Lower bounds from smaller clusters, for charges (−2, −1, +4, −1) of masses (10, 3, 2, 1)

Four point charges move in continuous three-dimensional space, with H = Σ pᵢ²/2mᵢ + Σᵢ<ⱼ qᵢqⱼ/rᵢⱼ and ħ = 1. Particles 1 to 4 have charges −2, −1, +4, −1 and masses 10, 3, 2, 1. E is the bottom of the spectrum, at zero total momentum. Labels such as 13 name groups of particles. Bound E by splitting H.

Bounds are rounded outwards (lower ones down, upper ones up). Gaps, and percentages of them, come from the printed numbers.

If H is split into pieces, E is at least the sum of their ground energies. An attraction −g/r with kinetic energy νk²/2, where the momentum k is conjugate to the separation, has the ground energy −g²/(2ν). An isolated pair has ν = 1/mᵢ + 1/mⱼ:
attracting pairs | g | ν | energy alone
13 | 8 | 0.6 | −160/3
23 | 4 | 5/6 | −9.6
34 | 4 | 1.5 | −16/3

Drop the repulsions (12, 14, 24) and divide each particle's kinetic energy equally among its attractions. Rounded down, the pairs get ν₁₃ = 4/15; ν₂₃ = 0.5; ν₃₄ = 7/6, so E ≥ −½[64/(4/15) + 16/0.5 + 16/(7/6)] ≥ −142.86. Better, particle 3 gives all to 13. Then ν₁₃ = 0.6; ν₂₃ = 1/3; ν₃₄ = 1, and E ≥ −½[64/0.6 + 16/(1/3) + 16/1] ≥ −85.34.

At zero total momentum p₁ can be eliminated, and any combination Σcₙpₙ with cⱼ − cᵢ = 1 (and c₁ = 0) is conjugate to the separation of i and j. A semidefinite program picks
k₁₃ = 0.318p₂ + p₃ + 0.273p₄, ν₁₃ = 0.578
k₂₃ = −0.818p₂ + 0.182p₃ − 0.074p₄, ν₂₃ = 0.559
k₃₄ = 0.014p₂ − 0.046p₃ + 0.954p₄, ν₃₄ = 1.156
To three decimals, Σνk² is 0.433p₂² + 0.599p₃² + 1.098p₄² + 0.2p₂·p₃ + 0.199p₂·p₄ + 0.199p₃·p₄, and twice the kinetic energy is 0.433p₂² + 0.6p₃² + 1.1p₄² + 0.2p₂·p₃ + 0.2p₂·p₄ + 0.2p₃·p₄. Unrounded, the latter minus the former is positive semidefinite. So E ≥ −½[64/0.578 + 16/0.559 + 16/1.156] ≥ −76.60.

A triple can also keep part of a repulsion. Each takes a positive part of the kinetic form, which fixes its three ν (rounded here, with their shares of the isolated values; the rest of each is spent in triples that lack that pair). Its energy is at least inf (hφ)/φ for its Hamiltonian h and any φ > 0 (Barta). Here log φ is a polynomial of 255 terms in compactified distances, and Bernstein expansions verify the infimum. With optimized shares:
123: potential −7.04/r₁₃ − 3.36/r₂₃ + 2/r₁₂, with ν₁₃ = 0.5282 (88%), ν₂₃ = 0.6616 (79%), ν₁₂ = 0.2978 (69%). Its pair 13 alone would have −46.92, and the triple is above −49.914.
134: potential −0.96/r₁₃ − 2.4/r₃₄ + 2/r₁₄, with ν₁₃ = 0.07119 (12%), ν₃₄ = 0.49539 (33%), ν₁₄ = 0.36803 (33%). Its pair 13 alone would have −6.473, and the triple is above −6.733.
234: potential −0.64/r₂₃ − 1.6/r₃₄ + 1/r₂₄, with ν₂₃ = 0.1432 (17%), ν₃₄ = 0.7169 (48%), ν₂₄ = 0.6521 (49%). Its pair 34 alone would have −1.785, and the triple is above −1.797.
So E ≥ −49.914 − 6.733 − 1.797 ≥ −58.45.

From above, 200 correlated Gaussians give E ≤ −58.16, in ball arithmetic. Relative to that energy:
pieces | E ≥ | gap | seconds
pairs, equal shares | −142.86 | 146% | –
pairs, tuned shares | −85.34 | 47% | –
pairs, mixed momenta | −76.60 | 32% | 0.02
triples | −58.45 | 0.50% | 42
Thus −58.45 ≤ E ≤ −58.16, from the row for triples. Triples close 98% of the gap that pairs leave.

The rest is uncertified. The triples' own trial energies add up to −58.28, so up to about 59% of their gap comes from bounding them, and the rest from the splitting. With the repulsions dropped, the best triples would give about −75.5. In the Gaussian state the repulsion is 7.70 (12), 2.16 (14) and 0.973 (24), or 59% of the pairs' gap of 18.44. Each triple's mean in that state exceeds its bound. The last column is the loss, relative to |E|, of the best splitting without that triple and its copies.
triple | mean | excess, over all copies | loss without it
123 | −49.785 | 0.129 | 20%
134 | −6.656 | 0.077 | 7.4%
234 | −1.724 | 0.073 | 2.1%

The relaxations' optimal ⟨1/r⟩, beside the Gaussian state's:
pairs | coupling | pairs' optimum | triples' optimum | Gaussians
12 | +2 | dropped | 3.8 | 3.85
13 | −8 | 13.8 | 13 | 13.4
14 | +2 | dropped | 1.2 | 1.08
23 | −4 | 7.16 | 4.0 | 3.98
24 | +1 | dropped | 1.0 | 0.973
34 | −4 | 3.46 | 1.3 | 1.09